Model of an ion on its second red and first blue sidebands with a Stark term: bounds on ⟨σz⟩

A doublet (σz = ±1, σ₊ = σ₋† = |↑⟩⟨↓|) couples to an untruncated oscillator a. In units of a's quantum,
H = a†a + 0.1σz − 0.1σz a†a + 0.4(a²σ₊ + a†²σ₋) + 0.4(a†σ₊ + aσ₋).
Enclose ⟨σz⟩ in the lowest of the states that H connects to |1,↓⟩ (one quantum).

Bounds are rounded outwards (lower ones down, upper ones up), and pivots are rounded down. Widths come from the printed numbers.

a²σ₊ annihilates |1,↓⟩, and a†σ₊ and a†²σ₋ alternately generate |1,↓⟩, |2,↑⟩, |4,↓⟩, |5,↑⟩, |7,↓⟩, …. In this chain d(n) = ⟨n|H|n⟩ and β(n) = ⟨n−1|H|n⟩², counting sites from 0.
|3j+1,↓⟩: d(2j) = (3j+1) − 0.1 + 0.1(3j+1) = 3.3j + 1, β(2j) = 0.16(3j+1)(3j).
|3j+2,↑⟩: d(2j+1) = (3j+2) + 0.1 − 0.1(3j+2) = 2.7j + 1.9, β(2j+1) = 0.16(3j+2).
Thus d = 1, 1.9, 4.3, 4.6, 7.6, 7.3, 10.9, 10, … and β = 0, 0.32, 1.92, 0.8, 6.72, 1.28, 14.4, 1.76, ….

The lowest state is a trial state for H + εσz, whose lowest level therefore obeys E(ε) ≤ E(0) + ε⟨σz⟩. So E(0) is needed from above, and E(±ε) from below. The state ψ = (100, −74, 30, −9, 3) has Σψ² = 16466 and Σdψ² = 10000 + 10404.4 + 3870 + 372.6 + 68.4 = 24715.4, and the links subtract 2(7400√0.32 + 2220√1.92 + 270√0.8 + 27√6.72) ≥ 15147.3, so ⟨H⟩ ≤ (24715.4 − 15147.3)/16466 ≤ 0.5811. Its own value of σz, (−10000 + 5476 − 900 + 81 − 9)/16466 ≈ −0.325, is no bound.

For ε = 0.05, d(2j) = 3.3j + 0.95 and d(2j+1) = 2.7j + 1.95. For any weight q > 0, a link can lower the energy by at most qψ(n)² + (β/q)ψ(n−1)², by a completed square. So H ≥ diag R, with R(n) = d(n) − q(n) − β(n+1)/q(n+1) and q(0) = 0. The weights q(2j) = 0.8(3j+1) and q(2j+1) = 0.5(3j+2) give, for n ≥ 1,
R(2j) = 3.3j + 0.95 − 0.8(3j+1) − 0.32 = 0.9j − 0.17,
R(2j+1) = 2.7j + 1.95 − 0.5(3j+2) − 0.2(3j+3) = 0.6j + 0.35.
Beyond site 4, R(n) ≥ R(5) = 1.55 ≥ x = 0.5628, so there the pivots of H − x, eliminated inwards by p(n) = d(n) − x − β(n+1)/p(n+1), are at least q(n). From q(5) = 4, rounding down:
p(4): 6.9872 − 1.28/4 → 6.6672
p(3): 4.0872 − 6.72/6.6672 → 3.0792
p(2): 3.6872 − 0.8/3.0792 → 3.4273
p(1): 1.3872 − 1.92/3.4273 → 0.8269
p(0): 0.3872 − 0.32/0.8269 → 0.0002
All are positive, so E(0.05) ≥ 0.5628.

For ε = −0.05, d(2j) = 3.3j + 1.05 and d(2j+1) = 2.7j + 1.85. The same q gives R(2j) = 0.9j − 0.07 and R(2j+1) = 0.6j + 0.25. Beyond site 4, R(n) ≥ R(5) = 1.45 ≥ x = 0.5951, and from q(5) = 4:
p(4): 7.0549 − 1.28/4 → 6.7349
p(3): 3.9549 − 6.72/6.7349 → 2.9571
p(2): 3.7549 − 0.8/2.9571 → 3.4843
p(1): 1.2549 − 1.92/3.4843 → 0.7038
p(0): 0.4549 − 0.32/0.7038 → 0.0002
So E(−0.05) ≥ 0.5951.

Hence ⟨σz⟩ ≥ (0.5628 − 0.5811)/0.05 = −0.366 and ⟨σz⟩ ≤ (0.5811 − 0.5951)/0.05 = −0.28. With more digits in the energies:
last site kept | ε | lower | upper | width/range of σz
2 | ±0.1 | −0.55 | −0.09 | 0.23
2 | ±0.01 | −1.95 | 1.30 | 1.6
2 | ±0.001 | −16.5 | 15.9 | 16
4 | ±0.1 | −0.39 | −0.25 | 0.070
4 | ±0.01 | −0.352 | −0.295 | 0.029
4 | ±0.001 | −0.54 | −0.11 | 0.22
10 | ±0.1 | −0.39 | −0.25 | 0.070
10 | ±0.01 | −0.331 | −0.316 | 0.0075
10 | ±0.001 | −0.3243 | −0.3228 | 7.5e-4

The curvature −E″(0) ≈ 1.3 adds about 1.3|ε| to the width at small ε, while errors in the energies are divided by |ε|. From the row with last site 10 and ε = ±0.001, −0.3243 ≤ ⟨σz⟩ ≤ −0.3228.